Branching on symmetry in a 2-RDM bound: 8 electrons in 7 orbitals of the molecule N=CNN=S

The molecule CH₃N₃S (SMILES N=CNN=S, with its heavy atoms numbered from the left). Bond lengths in Å: N1–C 1.25; N3–N4 1.31; N4–S 1.57; N1–H6 1.02. We keep 8 electrons in 7 localized RHF/6-31G orbitals, and freeze the other 38. Filled in the mean field: 1 = σ(N1–H6), 2 = sp(N1), 3 = π(N1–C), 4 = π(N4–S). Empty: 5 = π*(N3–N4–S), 6 = π*(N1–C), 7 = σ*(N1–H6).

H = Σ h_pq E_pq + ½ Σ (pq|rs)(E_pq E_rs − δ_qr E_ps), where E_pq = a_p†a_q + b_p†b_q, and a and b annihilate up and down electrons. Our bounds are for this finite model, defined by these rounded integrals, with h_pq = h_qp, (pq|rs) = (qp|rs) = (rs|pq) and all others zero. Repulsion integrals under 8 were replaced by their mean field. All energies are in millihartree.
h11 = −3757, h22 = −3462, h33 = −3076, h44 = −1749, h55 = −1656, h66 = −2648, h77 = −2658, h12 = −172, h17 = −486, h27 = −61, h34 = −40, h35 = 110, h36 = −541, h45 = 197, h46 = −107, h56 = 107
(11|11) = 756, (11|22) = 515, (11|33) = 449, (11|44) = 153, (11|55) = 183, (11|66) = 429, (11|77) = 677, (22|22) = 745, (22|33) = 481, (22|44) = 131, (22|55) = 156, (22|66) = 462, (22|77) = 488, (33|33) = 501, (33|44) = 152, (33|55) = 186, (33|66) = 496, (33|77) = 413, (44|44) = 415, (44|55) = 403, (44|66) = 160, (44|77) = 155, (55|55) = 481, (55|66) = 202, (55|77) = 183, (66|66) = 524, (66|77) = 397, (77|77) = 666
(12|12) = 32, (13|13) = 27, (16|16) = 24, (17|17) = 172, (23|23) = 37, (26|26) = 37, (27|27) = 31, (36|36) = 151, (37|37) = 13, (45|45) = 122, (67|67) = 15
(11|12) = 26, (11|17) = 50, (11|27) = 38, (11|34) = 12, (11|35) = −26, (11|36) = 137, (11|45) = −36, (11|46) = 21, (11|56) = −15, (22|12) = 30, (22|17) = 141, (22|34) = 14, (22|35) = −32, (22|36) = 153, (22|45) = −28, (22|46) = 24, (22|56) = −17, (33|17) = 98, (33|35) = −27, (33|36) = 43, (33|45) = −35, (33|46) = 23, (44|35) = 22, (44|36) = −11, (44|46) = −16, (55|34) = −14, (55|35) = 26, (55|36) = −18, (55|45) = −94, (55|46) = −10, (55|56) = 11, (66|17) = 98, (66|35) = −25, (66|45) = −37, (66|46) = 23, (77|12) = 16, (77|27) = 32, (77|34) = 10, (77|35) = −23, (77|36) = 123, (77|45) = −36, (77|46) = 18, (77|56) = −13
(12|17) = 16, (12|27) = 25, (12|36) = 20, (13|16) = 24, (13|23) = 14, (13|26) = 16, (13|37) = 15, (13|67) = 17, (16|23) = 15, (16|26) = 17, (16|37) = 15, (16|67) = 17, (17|35) = −10, (17|36) = 53, (23|26) = 35, (23|67) = 10, (26|37) = 9, (26|67) = 11, (27|36) = 11, (34|36) = 11, (34|45) = 11, (35|36) = −10, (36|56) = −16, (37|67) = 13, (45|56) = −9

We want a narrow window on the energy E of the lowest singlet. Does symmetry help more than further positivity conditions? The variational 2-RDM (two-electron reduced density matrix) lower bound, or bootstrap, is a semidefinite program. Its unknowns are the one- and two-body moments (expectation values), and it minimizes ⟨H⟩ under conditions that the true state meets. The moments that it finds, the minimizer, need not be those of any state. They can be taken real, and averaged over spin rotations and the changes of orbitals' signs that leave H unchanged. We start with the sum rules ⟨N⟩ = 8, ⟨E_pq N⟩ = 8⟨E_pq⟩ and ⟨S²⟩ = 0, and with ⟨O†O⟩ ≥ 0 for every O that removes two electrons (the P condition), adds two (Q) or moves one (G). Our plan from the start is to branch on a symmetry. In the first step we compare that with some cheap conditions, and then we set a target for the gap. At each later step we try further conditions, going on to larger ones, up to a limit, if none gains much. We shortlist them by their results, and from that list keep the cheapest that meets the target, or else the cheapest that gains at least half as much as the best.

For orbital 1, say, α1 = a1†a1, β1 = b1†b1, α1′ = 1 − α1, n1 = E11, m1 = 2 − n1, S1 is its spin, and z1, s1 and d1 project on zero, single and double occupation. A configuration lists the number of electrons in each orbital. The upper bound comes from a trial state, here the lowest singlet eigenvector, at −14415.940. Its main configurations, with their weights rounded down, are 2222000 90.8%, 2220200 3.9%, 2202020 3.2%, 0222002 0.72%, 2221100 0.36%, 1212011 0.23%. Numbers are computed in floating point unless they are called proved. Proved bounds are rounded outwards. Unproved energies and gains can be off by 1 in their last digit, as we round them so that they add up. Working uses the printed numbers, an expectation value given without working uses the unrounded moments, and a 0 may be a small number rounded.

Step 1. P, Q and G give −14419.206, which leaves a gap of 3.266. We show a few of the moments, rounded, in units of 10⁻⁴. We mostly pick ones that differ a lot from the trial state's, or that a test below depends on.
moment | meaning | trial state | minimizer
d7 | σ*(N1–H6) doubly occupied | 84 | 101
m1m4 | holes in σ(N1–H6) times holes in π(N4–S) | 17 | 374
m4n7 | holes in π(N4–S) times electrons in σ*(N1–H6) | 17 | 385
n5n7 | electrons in π*(N3–N4–S) times electrons in σ*(N1–H6) | 19 | 376
S3·S7 | spin correlation of π(N1–C) and σ*(N1–H6) | 6 | 13
E71² | a pair from σ(N1–H6) to σ*(N1–H6) | −1774 | −1876
E61E73 | electrons from σ(N1–H6) to π*(N1–C) and from π(N1–C) to σ*(N1–H6) | −100 | −309
Against the trial state, the minimizer changes the terms of H that move no electrons by +4.86. Among the others, it saves most on moving a pair from σ(N1–H6) to σ*(N1–H6) (−1.77), then two electrons from σ(N1–H6) and π(N1–C) to π*(N1–C) and σ*(N1–H6) (−1.35), then a pair from sp(N1) to σ*(N1–H6) (−0.90).
With K = n5 + n6 + n7 electrons excited, ⟨K(K − 1)⟩/⟨K⟩ would be 1 for double excitations alone. It is 1.08 in the trial state and 1.55 in the minimizer, whose excitations come in larger bunches.

To find the numbered tests, we scan thousands of simple inequalities at the minimizer, and pick a few that it breaks, favouring short ones with a large estimated gain. For contrast, we sometimes add one that it meets.

(1) The spin of π(N1–C) can couple to σ*(N1–H6) only while that holds one electron, and S3·S7 is −¾ in a singlet and ¼ in a triplet. So S3·S7 ≤ ¼ s7.
⟨¼ s7 − S3·S7⟩ = ¼(14) − 13 = −9.5, which is impossible. The trial state gives 1.5.

Erdahl's T2 condition is ⟨O†O + OO†⟩ ≥ 0 for any sum O of products of a creator followed by two annihilators. The three-body terms cancel. Braces limit O to some orbitals. Three sets in braces give the orbitals for each of O's three factors. Doublet or quartet limits O to that spin. We can ask that a few orbitals have a positive reduced density matrix, with only the electron numbers and spins that the other orbitals can complete. Its higher moments are new unknowns, shared with any other condition on those orbitals.
A condition's cost is its number of Lagrange multipliers: one for an equation or inequality, and r(r + 1)/2 for each spin block with r rows, which makes 3724 for P, Q and G. Its least eigenvalue is that of its matrix at the current minimizer, in the moments' units, with a row for each distinct product of operators. Its gain is the rise in the bound when we add it and solve again. A density matrix has a row for each allowed state. Higher moments are chosen to make the least eigenvalue as large as possible, even where kept conditions share them.
To search for good orbitals for a type of condition, we estimate the gains of many choices, solve with up to three of the most promising, and list the best. Other candidates may just take the orbitals of a numbered test. In all we solve with 9 conditions, and list 4.
condition | cost | least eigenvalue | gain
(1) alone | 1 | – | 0.086
T2 on {3,6,7}†{7}{1,3,6,7} | 276 | −21 | 0.708
quartet T2 on {1,3,6,7} | 300 | −21 | 0.855
density matrix of {1,2,3,7} | 902 | −0.45 | 1.455

Now consider symmetry. Every term of H changes the number of electrons in {1,2,7} by an even amount, so an eigenstate can be taken to have a definite parity there, which is that of the number of singly occupied orbitals.
{1,2,7} is even in the trial state, which requires four inequalities. The minimizer does worst on −s1 + s2 + s7 ≥ 0, with ⟨−s1 + s2 + s7⟩ = −23 + 12 + 14 = 3, which passes this test.

We can add the density matrix of such a set with both parities, or branch: solve once with only its even states and once with only its odd ones, and take the lower of the two bounds.
orbitals | both parities | even | odd | gain
{1,2,7} | −14418.657 | −14418.555 | −14173.146 | 0.651
As planned, we branch on {1,2,7}, which gains less than the best of the conditions above, even though we put a low cap on their cost. The density matrix with both parities already gives 0.549 of that gain. Adding all of T1 instead, as defined below, would gain 2.419 at a cost of 6958. The odd branch is already above the trial state, so only the even one needs more work, and its gap is 2.615. We set a target of 0.4. From now on, a density matrix keeps only the states that can occur in that branch.

Step 2.
moment | meaning | trial state | minimizer
d7 | σ*(N1–H6) doubly occupied | 84 | 99
z1 | σ(N1–H6) empty | 80 | 92
m4n7 | holes in π(N4–S) times electrons in σ*(N1–H6) | 17 | 397
n5n7 | electrons in π*(N3–N4–S) times electrons in σ*(N1–H6) | 19 | 384
E61E73 | electrons from σ(N1–H6) to π*(N1–C) and from π(N1–C) to σ*(N1–H6) | −100 | −256
⟨K(K − 1)⟩/⟨K⟩ is 1.56, against 1.08 in the trial state.

(2) W = 3 S1·S7 − 2 S3·S7 vanishes unless σ*(N1–H6) has an unpaired electron. If only orbital 1 has one too, W ≥ −9/4, and if only 3 has, W ≥ −½. If both have, W is ¼ in the quartet and −¼ ± ½√19 in the doublets. So, rounding down, W ≥ −(5/2) s7.
⟨(5/2) s7 + 3 S1·S7 − 2 S3·S7⟩ = (5/2)(19) + 3(−13) − 2(14) = −19.5, which is impossible. The trial state gives 27.1. Mixing in 19.5/46.6 ≈ 42% of the trial state would repair it, so alone it can close at most that much of the gap.

(3) The spin of σ(N1–H6) can't pair fully with π(N1–C) and σ*(N1–H6) at once. They have spin j ≤ 1, and its product with a spin ½ is at least −(j + 1)/2. So S1·(S3 + S7) ≥ −s1.
⟨s1 + S1·S3 + S1·S7⟩ = 20 + (−15) + (−13) = −8, which is impossible. The trial state gives 3.1. So alone it can close at most 8/11.1 ≈ 72% of the gap.

T1 is like T2, but for products of three annihilators. A triangle inequality says that the probabilities of an occupation pattern on three spin orbitals and of its opposite have a nonnegative sum.
We solve with 12 conditions, and list 9.
condition | cost | least eigenvalue | gain
(2) alone | 1 | – | 0.056
(3) alone | 1 | – | 0.049
T2 on {3,5,6,7}†{7}{1,3,7} | 246 | −40 | 0.717
density matrix of {1,2,3,7} | 259 | −0.83 | 0.850
quartet T2 on {1,2,3,7}†{1,6,7}{3,6,7} | 300 | −13 | 0.637
density matrices of {1,3,7}, {2,3,7}, {3,6,7} and {4,5,7} | 420 | −9.0 | 0.410
all triangle inequalities | 728 | −20 | 0.049
doublet T1 on {1,6,7}{1,2,3,7}{2,3,6,7} | 741 | −23 | 0.931
density matrix of {1,3,6,7} | 861 | −0.80 | 1.178
We keep T2 on {3,5,6,7}†{7}{1,3,7}, and the gap falls to 1.898.

Step 3.
moment | meaning | trial state | minimizer
m1m4 | holes in σ(N1–H6) times holes in π(N4–S) | 17 | 332
m4n5 | holes in π(N4–S) times electrons in π*(N3–N4–S) | 1711 | 1732
m4n7 | holes in π(N4–S) times electrons in σ*(N1–H6) | 17 | 324
E63² | a pair from π(N1–C) to π*(N1–C) | −3628 | −3666
E71E63 | electrons from σ(N1–H6) to σ*(N1–H6) and from π(N1–C) to π*(N1–C) | −797 | −869
⟨K(K − 1)⟩/⟨K⟩ is 1.51, against 1.08 in the trial state.

(4) An odd number of electrons in π(N4–S), π*(N3–N4–S) and σ*(N1–H6) leaves a net spin. With Y = m4 − n5 − n7 + 1 and T = S4 + S5 + S7, Y + 2Tz is odd, so its square is at least 1, and averaging over rotations gives 3Y² + 4T² ≥ 3.
⟨Y²⟩ = ⟨1 + 3 m4 − n5 − n7 + 2 z4 + 2 d5 + 2 d7 − 2 m4n5 − 2 m4n7 + 2 n5n7⟩ = 10000 + 3(890) − 910 − 213 + 2(424) + 2(420) + 2(91) − 2(1732) − 2(324) + 2(306) = 9917
⟨T²⟩ = ⟨¾ s4 + ¾ s5 + ¾ s7 + 2 S4·S5 + 2 S4·S7 + 2 S5·S7⟩ = ¾(42) + ¾(70) + ¾(31) + 2(−29) + 2(−1) + 2(−4) ≈ 39
⟨3Y² + 4T² − 3⟩ = 3(9917) + 4(39) − 30000 = −93, which is impossible. The trial state gives 67. So alone it can close at most 93/160 ≈ 58% of the gap.

We solve with 15 conditions, and list 8.
condition | cost | least eigenvalue | gain
(4) alone | 1 | – | 0.008
density matrices of {1,4,5}, {1,6,7}, {4,5,6} and {4,5,7} | 420 | −7.1 | 0.272
quartet T2 on {1,2,3,6,7}†{1,6,7}{3,6,7} | 465 | −13 | 0.450
doublet T1 on {3,4,5}{4,5,6}{3,5,6,7} | 595 | −53 | 0.243
all triangle inequalities | 728 | −3.5 | 0.012
density matrix of {1,3,6,7} | 861 | −0.44 | 0.594
T1 on {1,2,3,6,7} | 875 | −14 | 0.523
T2 on {1,2,3,5,6}†{1,7}{1,3,7} | 940 | −11 | 0.373
We keep quartet T2 on {1,2,3,6,7}†{1,6,7}{3,6,7}, and the gap falls to 1.448.

Step 4.
moment | meaning | trial state | minimizer
m1m4 | holes in σ(N1–H6) times holes in π(N4–S) | 17 | 329
m4n5 | holes in π(N4–S) times electrons in π*(N3–N4–S) | 1711 | 1737
m4n7 | holes in π(N4–S) times electrons in σ*(N1–H6) | 17 | 334
E53n5 | an electron from π(N1–C) to π*(N3–N4–S), times electrons in π*(N3–N4–S) | 0 | −20
E71E63 | electrons from σ(N1–H6) to σ*(N1–H6) and from π(N1–C) to π*(N1–C) | −797 | −853
Against the trial state, the minimizer changes the terms of H that move no electrons by +2.84. Among the others, it saves most on moving two electrons from σ(N1–H6) and π(N1–C) to π*(N1–C) and σ*(N1–H6) (−0.65), then a pair from π(N1–C) to π*(N1–C) (−0.48), then a pair from σ(N1–H6) to σ*(N1–H6) (−0.38).
⟨K(K − 1)⟩/⟨K⟩ is 1.50, against 1.08 in the trial state.

(5) This tests the amplitude for moving an electron from π(N1–C) to π*(N3–N4–S) with the T1 operators u = a4a5b5, v = a3a4b5 and w = a3b4a5, writing (u,v) for ⟨u†v + vu†⟩.
(u,u) = ⟨α4α5β5 + α4′α5′β5′⟩ = ⟨½ m4 + d5 − ½ m4n5⟩ = ½(894) + 420 − ½(1737) = −1.5, which is already impossible
(v,v) = ⟨α3α4β5 + α3′α4′β5′⟩ = ⟨½ n5 + ¼ m3m4 − ¼ m3n5 − ¼ m4n5 + ⅓ S3·S4 − ⅓ S3·S5 − ⅓ S4·S5⟩ = ½(915) + ¼(90) − ¼(116) − ¼(1737) + ⅓(2) − ⅓(−13) − ⅓(−29) ≈ 31
(w,w) = ⟨α3β4α5 + α3′β4′α5′⟩ = ⟨½ n5 + ¼ m3m4 − ¼ m3n5 − ¼ m4n5 − ⅓ S3·S4 + ⅓ S3·S5 − ⅓ S4·S5⟩ = ½(915) + ¼(90) − ¼(116) − ¼(1737) − ⅓(2) + ⅓(−13) − ⅓(−29) ≈ 21.4
(u,v) = ⟨a5†a3α4′ − a5†a3β5⟩ = ⟨−½ E53n5 + ⅙ E53m4 + ⅙ E54E43⟩ = −½(−20) + ⅙(0) + ⅙(4) ≈ 10.7
(u,w) = ⟨−a4†b5†b4a3⟩ = ⟨⅙ E53m4 − ⅓ E54E43⟩ = ⅙(0) − ⅓(4) ≈ −1.3
(v,w) = ⟨−a4†b5†b4a5⟩ = ⟨⅔ S4·S5⟩ = ⅔(−29) ≈ −19.3
For O = 3u − v − w, (O,O) = 9(−1.5) + 31 + 21.4 − 6(10.7) − 6(−1.3) + 2(−19.3) ≈ −56, which is impossible. The trial state gives 6.4.

We solve with 14 conditions, and list 9.
condition | cost | least eigenvalue | gain
(5) alone | 1 | – | 0.054
(5) for every choice of orbitals | 210 | – | 0.054
T1 on {3,4,5,6} | 220 | −23 | 0.261
density matrices of {1,2,3}, {1,4,5}, {3,6,7} and {4,5,7} | 420 | −7.1 | 0.221
density matrix of {3,4,5,6} | 462 | −1.7 | 0.416
all triangle inequalities | 728 | −1.5 | 0.008
doublet T1 on {4,5,6}{3,4,5,7}{3,5,6,7} | 741 | −58 | 0.278
quartet T2 on {4,5,6,7}†{3,5,6,7}{4,5,6,7} | 820 | −58 | 0.143
density matrix of {1,3,6,7} | 861 | −0.20 | 0.246
We keep T1 on {3,4,5,6}, and the gap falls to 1.187.

Step 5. The unit is now 10⁻⁵.
moment | meaning | trial state | minimizer
m1m4 | holes in σ(N1–H6) times holes in π(N4–S) | 167 | 2824
m4n7 | holes in π(N4–S) times electrons in σ*(N1–H6) | 174 | 2993
E54² | a pair from π(N4–S) to π*(N3–N4–S) | −39813 | −39922
E71² | a pair from σ(N1–H6) to σ*(N1–H6) | −17737 | −17958
E71E63 | electrons from σ(N1–H6) to σ*(N1–H6) and from π(N1–C) to π*(N1–C) | −7973 | −8515
⟨K(K − 1)⟩/⟨K⟩ is 1.41, against 1.08 in the trial state.

(6) This tests the amplitude for moving a pair from π(N4–S) to π*(N3–N4–S) with the T1 operators u = a4b4a7 and v = a5b5a7.
(u,u) = ⟨α4β4α7 + α4′β4′α7′⟩ = ⟨½ n7 + z4 − ½ m4n7⟩ = ½(2090) + 4234 − ½(2993) = 3782.5
(v,v) = ⟨α5β5α7 + α5′β5′α7′⟩ = ⟨1 − n5 − ½ n7 + d5 + ½ n5n7⟩ = 100000 − 9036 − ½(2090) + 4204 + ½(2830) = 95538
(u,v) = ⟨a5†b5†b4a4⟩ = ⟨½ E54²⟩ = ½(−39922) = −19961
For O = 5u + v, (O,O) = 25(3782.5) + 95538 + 10(−19961) = −9509.5, which is impossible. The trial state gives 22838.

(7) X = m2 + m3 − n6, or 4 less the electrons in sp(N1), π(N1–C) and π*(N1–C), takes integer values, so X² ≥ X.
⟨X⟩ = ⟨m2 + m3 − n6⟩ = 339 + 7527 − 7626 = 240
⟨X²⟩ = ⟨m2 + m3 + n6 + 2 z2 + 2 z3 + 2 d6 + 2 m2m3 − 2 m2n6 − 2 m3n6⟩ = 339 + 7527 + 7626 + 2(146) + 2(3573) + 2(3591) + 2(131) − 2(514) − 2(14505) = 336
⟨½X(X − 1)⟩ = ½(336) − ½(240) = 48, so it holds. The trial state gives 116.

We solve with 20 conditions, and list 12. From a long list like this one we also drop some at random, but never the best of all.
condition | cost | least eigenvalue | gain
T1 on {7}{4,5}{4,5} | 11 | −379 | 0.024
(6) for every choice of orbitals | 210 | – | 0.011
density matrix of {1,2,3,7} | 259 | −4.1 | 0.289
density matrices of {1,2,3}, {1,4,5}, {3,6,7} and {4,5,7} | 420 | −57 | 0.191
density matrix of {3,4,5,6} | 462 | −5.3 | 0.155
T2 on {1,4,5}†{4,5}{1,4,5,6} | 786 | −767 | 0.062
T1 on {1,2,3,6,7} | 875 | −60 | 0.180
density matrices of {1,2,3,7} and {1,3,6,7} | 1120 | −4.2 | 0.457
quartet T2 on {1,3,4,5,6,7}†{1,5,6,7}{4,5,6,7} | 1830 | −433 | 0.086
T1 on {1,7}{2,3,4,5,7}{2,4,5,6,7} | 2278 | −495 | 0.139
T1 on {1,2,3,5,6,7} | 2695 | −108 | 0.400
T2 on {1,3,4,5,6}†{1,4,5}{4,5,6,7} | 6085 | −841 | 0.081
We keep the density matrix of {1,2,3,7}, and the gap falls to 0.898.

Step 6. The unit is now 10⁻⁴.
moment | meaning | trial state | minimizer
m1m4 | holes in σ(N1–H6) times holes in π(N4–S) | 17 | 324
m1n5 | holes in σ(N1–H6) times electrons in π*(N3–N4–S) | 18 | 315
m4n7 | holes in π(N4–S) times electrons in σ*(N1–H6) | 17 | 340
E65m1 | an electron from π*(N3–N4–S) to π*(N1–C), times holes in σ(N1–H6) | −7 | −54
E71E63 | electrons from σ(N1–H6) to σ*(N1–H6) and from π(N1–C) to π*(N1–C) | −797 | −840
⟨K(K − 1)⟩/⟨K⟩ is 1.39, against 1.08 in the trial state.

(8) This tests the amplitude for moving a pair from π(N4–S) to π*(N3–N4–S) with the T1 operators u = a1a5b5, v = a1a4b4 and w = a1a5b6.
(u,u) = ⟨α1α5β5 + α1′α5′β5′⟩ = ⟨½ m1 + d5 − ½ m1n5⟩ = 360
(v,v) = ⟨α1α4β4 + α1′α4′β4′⟩ = ⟨1 − ½ m1 − m4 + z4 + ½ m1m4⟩ = 9600
(w,w) = ⟨α1α5β6 + α1′α5′β6′⟩ = ⟨½ m1 − ¼ m1n5 − ¼ m1n6 + ¼ n5n6 + ⅓ S1·S5 − ⅓ S1·S6 − ⅓ S5·S6⟩ = 14
(u,v) = ⟨a5†b5†b4a4⟩ = ⟨½ E54²⟩ = −1996
(u,w) = ⟨−b6†b5α1′ + b6†b5α5⟩ = ⟨½ n5E65 − ⅓ E65m1 + ⅙ E61E15⟩ = −14
(v,w) = ⟨a5†b6†b4a4⟩ = ⟨½ E54E64⟩ = 131
For O = 5u + v − w, (O,O) = 25(360) + 9600 + 14 + 10(−1996) − 10(−14) − 2(131) = −1468, which is impossible. The trial state gives 2208. So alone it can close at most 1468/3676 ≈ 40% of the gap.

condition | cost | least eigenvalue | gain
(8) alone | 1 | – | 0.020
(8) with any coefficients | 6 | −55 | 0.021
density matrices of {1,4,5}, {1,4,7}, {1,5,7} and {4,5,7} | 420 | −7.6 | 0.069
all triangle inequalities | 728 | −1.9 | 0.005
T2 on {1,4,5}†{1,4,5}{4,5,6} | 1074 | −102 | 0.070
density matrices of {1,4,5,6} and {4,5,6,7} | 1732 | −2.6 | 0.149
quartet T2 on {3,4,5,6}†{1,4,5,6,7}{3,4,5,6,7} | 1830 | −63 | 0.161
all of T1 | 6958 | −68 | 0.391
T2 on {1,3,4,5,6}†{1,3,4,5}{1,3,4,5,6,7} | 15365 | −111 | 0.248
We keep all of T1, and the gap falls to 0.507.

We stop here, at our limit of six steps.

T2′ extends T2 by letting each of its two squares add its own single annihilators, on any of the same orbitals, to O.
The bound falls short of the target. Without branching, the same additions and the density matrix of {1,2,7} with both parities would leave 0.519. For comparison, the even branch would leave 0.747 with all of T1 at a cost of 6958, or 0.046 with all of T2′ at a cost of 74781.

For the conditions that we kept, the Lagrange multipliers write H as a constant plus terms with nonnegative expectation values (a sum-of-squares certificate, too long to print). Rounding them and the trial state, checking in exact arithmetic and rounding the result outwards proves that the odd branch is at least −14173.147, and that −14416.448 ≤ E ≤ −14415.940.
Evaluating the certificate in the trial state shows where the remaining gap is, rounded so as to add up: 0.019 in P, 0.029 in Q, 0.220 in G, 0.001 in the density matrix of {1,2,7}, 0.048 in quartet T2 on {1,2,3,6,7}†{1,6,7}{3,6,7}, 0.025 in the density matrix of {1,2,3,7} and 0.165 in all of T1. The other conditions have under 0.001 each.